Diffusion coefficient of a generalized exclusion process with up to 3 particles a site

Each site of an infinite chain holds 0 to 3 particles. Strings of adjacent sites change at these rates:
10 ⇌ 01: 4 both ways
11 ⇌ 02: 6 forward, 3 back
12 ⇌ 03: 3/2 forward, 3 back
20 ⇌ 11: 3 forward, 6 back
21 ⇌ 12: 2 both ways
22 ⇌ 13: 1/2 forward, 2 back
30 ⇌ 21: 3 forward, 3/2 back
31 ⇌ 22: 2 forward, 1/2 back
32 ⇌ 23: 3 both ways
In equilibrium the sites are independent, and 0, 1, 2, 3 have probabilities 8/17, 4/17, 4/17, 1/17. Particles are conserved, so there is no gap: if nothing else is conserved, hydrodynamics predicts that a wave of small wave number k relaxes at the rate Dk². Bound the Green–Kubo coefficient D.

Bounds are rounded outwards (lower ones down, upper ones up). Percentages come from the printed bounds, and the one after “at least” is rounded down.

The density is 15/17, and the particle number's variance per site is χ = 268/289. By the Varadhan–Spohn formula, Dχ is the infimum of ΣPc(d + δG)². The sum is over the forward moves, of probability P, rate c and particle displacement d, and δG is the change in any weighted count G of local patterns. G = 0 gives Dχ ≤ (32/289)(4) + (16/289)(6) + (16/289)(3/2) + (32/289)(3) + (16/289)(2) + (16/289)(1/2) + (8/289)(3) + (4/289)(2) + (4/289)(3) = 428/289, so D ≤ 107/67.

Upper bounds. Let N count a pattern, with * for any site. Scaling one count optimally removes b²/A, where b = ΣPc·d·δG and A = ΣPc·δG². For G = N(23) − N(32), the flux Pc, in units of 1/83521, splits by (d, δG) as (1, −1): 5360, (1, 0): 110652, (1, 1): 5920, (1, 2): 1760. The distinct gains from a pattern of up to 2 sites that contains no 0, alone or less its mirror image:
G | b | A | D ≤
N(12) | 216/4913 | 0.5304 | 1.594
N(13) | 72/4913 | 0.1401 | 1.596
N(23) | 120/4913 | 0.08994 | 1.590
N(12) − N(21) | 432/4913 | 0.9159 | 1.588
N(13) − N(31) | 144/4913 | 0.2515 | 1.594
N(23) − N(32) | 240/4913 | 0.2193 | 1.586
Together, N(23) − N(32), N(13) − N(31) and N(12) − N(21) have A = [[18320,−8592,9040], [−8592,21008,−8080], [9040,−8080,76496]]/83521 and b = (240/4913, 144/4913, 432/4913). The weights −A⁻¹b = (−0.309, −0.277, −0.0888) remove b·A⁻¹b, and give D ≤ 1.564.

Lower bounds. Take other reversible rates a, of either sign, on the same moves, such that forward minus backward rates in a window equal h(window less its last site) − h(window less its first). Then ΣPa·δG = 0 for every G, and Cauchy–Schwarz gives Dχ ≥ (ΣPad)²/Σ(Pa²/c).
With each rule padded to 2 sites, take a = 12 for 10→01, 22 for 11→02, 8 for 12→03, 11 for 20→11, 7 for 21→12, 1 for 22→13, 16 for 30→21, 4 for 31→22, 5 for 32→23. Then h = 12[1] + 11[2] + 16[3], where brackets test a pattern. So Dχ ≥ (1508/289)²/(5588/289), and D ≥ 1.518.

Optimizing over all patterns, or all such rates, within a window:
sites | independent choices of a | D ≥ | D ≤ | seconds
2 | 3 | 1.518 | 1.5636 | 0.01
3 | 3 | 1.518 | 1.5615 | 0.07
4 | 24 | 1.5580 | 1.5613 | 1
5 | 78 | 1.5586 | – | 2

So 1.5586 ≤ D ≤ 1.5613, a width of 0.17% of the upper bound. The uncorrelated estimate G = 0 is too high by at least 2.2%. With the same rates at other densities (a on 4 sites, G on 3):
density | bound from G = 0 | D ≥ | D ≤
399/6193 | 3.177 | 3.174 | 3.175
63/265 | 2.370 | 2.358 | 2.361
165/83 | 1.440 | 1.375 | 1.384
2871/1097 | 2.137 | 2.113 | 2.117